A pseudospin-9/2 Bose gas with collision energies 4, 3, 0, 6, 8: bounds for all particle numbers

N bosons share the 10 states of a pseudospin f = 9/2, such as the lowest Landau level of a sphere with 9 vortices. With n_F the number of pairs of total spin F = 1, 3, 5, 7, 9,
H = 4 n₁ + 3 n₃ + 6 n₇ + 8 n₉.
Bound the ground-state energy E_N for every N, and the energy per pair e = lim 2E_N/N².

After allowing for any numerical error, bounds are rounded outwards (lower ones down, upper ones up), and the certificate's constant and x_F terms down. Gaps and percentages come from the printed numbers, and pair fractions are rounded to sum to 1.

The energy per pair is linear in the fractions x_F of pairs with each F, and any condensate bounds it from above. In one Zeeman state the x_F are squared Clebsch–Gordan coefficients, and the energies are about 8 for |9/2⟩, 7.059 for |7/2⟩, 4.909 for |5/2⟩, 4.984 for |3/2⟩ and 5.080 for |1/2⟩. The lowest has x = (0, 0, 21/65, 56/221, 36/85). Among all superpositions of two Zeeman states, the following have the two lowest interior minima. The state √p |9/2⟩ + √(1 − p) |−5/2⟩ has 8 p² + (5424/1105) (1 − p)² + (8488/2431) p(1 − p), which is at most 3.847 at p = 0.336. The state √p |9/2⟩ + √(1 − p) |−3/2⟩ has 8 p² + (932/187) (1 − p)² + (760/187) p(1 − p), which is 104156/25993 ≤ 4.008 at p = 46/139. Varying all 10 amplitudes gives e ≤ 3.847, with x ≈ (0, 0.1529, 0.3827, 0.1638, 0.3006).

For k = 1, …, 9, the rank-k multipole's square, N + 2 Σ R_k(F) n_F with the 6j symbol R_k(F) = 10{9/2 9/2 F; 9/2 9/2 k}, isn't negative. So G_k = Σ R_k(F) x_F ≥ −1/(N − 1), which tends to 0. Minimizing over the x_F under such conditions bounds e from below. Start from e ≥ 0 at x₅ = 1, and each time impose the violated one that gains most. Bounds come from the unrounded minima.
1. G₁ = (−95 x₁ − 75 x₃ − 39 x₅ + 13 x₇ + 81 x₉)/99 is −13/33 there. Imposing G₁ ≥ 0 gives e ≥ 2.600, at x₅ = 27/40 and x₉ = 13/40. In its place, G₅ (which was −0.40) would give 1.400, G₂ (which was −0.29) would give 0.987 and G₄ (which was −0.020) would give 0.128.
2. G₅ = (−338 x₁ + 387 x₃ − 339 x₅ + 376 x₇ + 36 x₉)/858 is −0.253 there. Imposing G₅ ≥ 0 gives e ≥ 3.595, at x₅ ≈ 0.452, x₇ ≈ 0.393 and x₉ ≈ 0.155. In its place, G₂ (which was −0.017) would give 2.684.
3. G₂ = (58 x₁ + 23 x₃ − 19 x₅ − 32 x₇ + 36 x₉)/66 is −0.236 there. Imposing G₂ ≥ 0 gives e ≥ 3.807, at x₃ ≈ 0.137, x₅ ≈ 0.392, x₇ ≈ 0.186 and x₉ ≈ 0.285.
All 9 now hold. As Σ x_F = 1,
4 x₁ + 3 x₃ + 6 x₇ + 8 x₉ ≥ 3.8074 + 4.284 G₁ + 4.712 G₅ + 0.8973 G₂ + 5.3712 x₁,
so for every N, 3.8074 N(N − 1) − 9.8933 N ≤ 2E_N ≤ 3.847 N(N − 1). This certificate is rounded.

Unrounded, the best condensate has, for k ≤ 8, G₁ ≈ 0.00090, G₂ ≈ 0.028, G₃ ≈ 0.23, G₄ ≈ 0.011, G₅ ≈ 0.0021, G₆ ≈ 0.068, G₇ ≈ 0.15, G₈ ≈ 0.17. With its energy rounded up to 3.847, the excess of 0.0396 over 3.8074 comes from the certificate's terms (multiplier times value in the unrounded state), led by 0.8973·0.0277 for G₂ (63%), 4.712·0.00213 for G₅ (25%) and 4.284·0.000897 for G₁ (10%). The other 2% is rounding.

Any q of the bosons have at least the q-particle ground energy, so that energy per pair also bounds e. It can be taken for the plain H, or after subtracting the best multiples of the G_k.
q | levels | e ≥, plain | e ≥, with G_k | gap | time
2 | 5 | 0.000 | 3.807 | 3.5% | <1 ms
3 | 15 | 0.666 | 3.807 | 3.5% | 70 ms
4 | 43 | 1.844 | 3.807 | 3.5% | 0.1 s
6 | 227 | 2.541 | 3.807 | 3.5% | 0.5 s
8 | 910 | 2.975 | 3.807 | 3.5% | 3 s
Gaps are shares of 5 − 3.847, the gain over the mean pair energy. So 3.807 ≤ e ≤ 3.847. With the energy capped at that upper bound, the linear program proves that the optimal condensate has x₁ ≤ 0.008 and a spin per boson, √(24.75 G₁), of at most 0.48.

At finite N, the bounds on E_N are:
N | ≥ (same certificate) | ≥ (linear program at this N) | ≤ (diagonalization) | ≤ (condensate)
5 | 13.3 | 13.3 | 24.3 | 38.5
6 | 27.4 | 27.4 | 38.2 | 57.8
8 | 67.0 | 67.0 | 83.4 | 107.8
9 | 92.5 | 92.5 | 109.0 | 138.5
12 | 191.9 | 191.9 | 214.1 | 254.0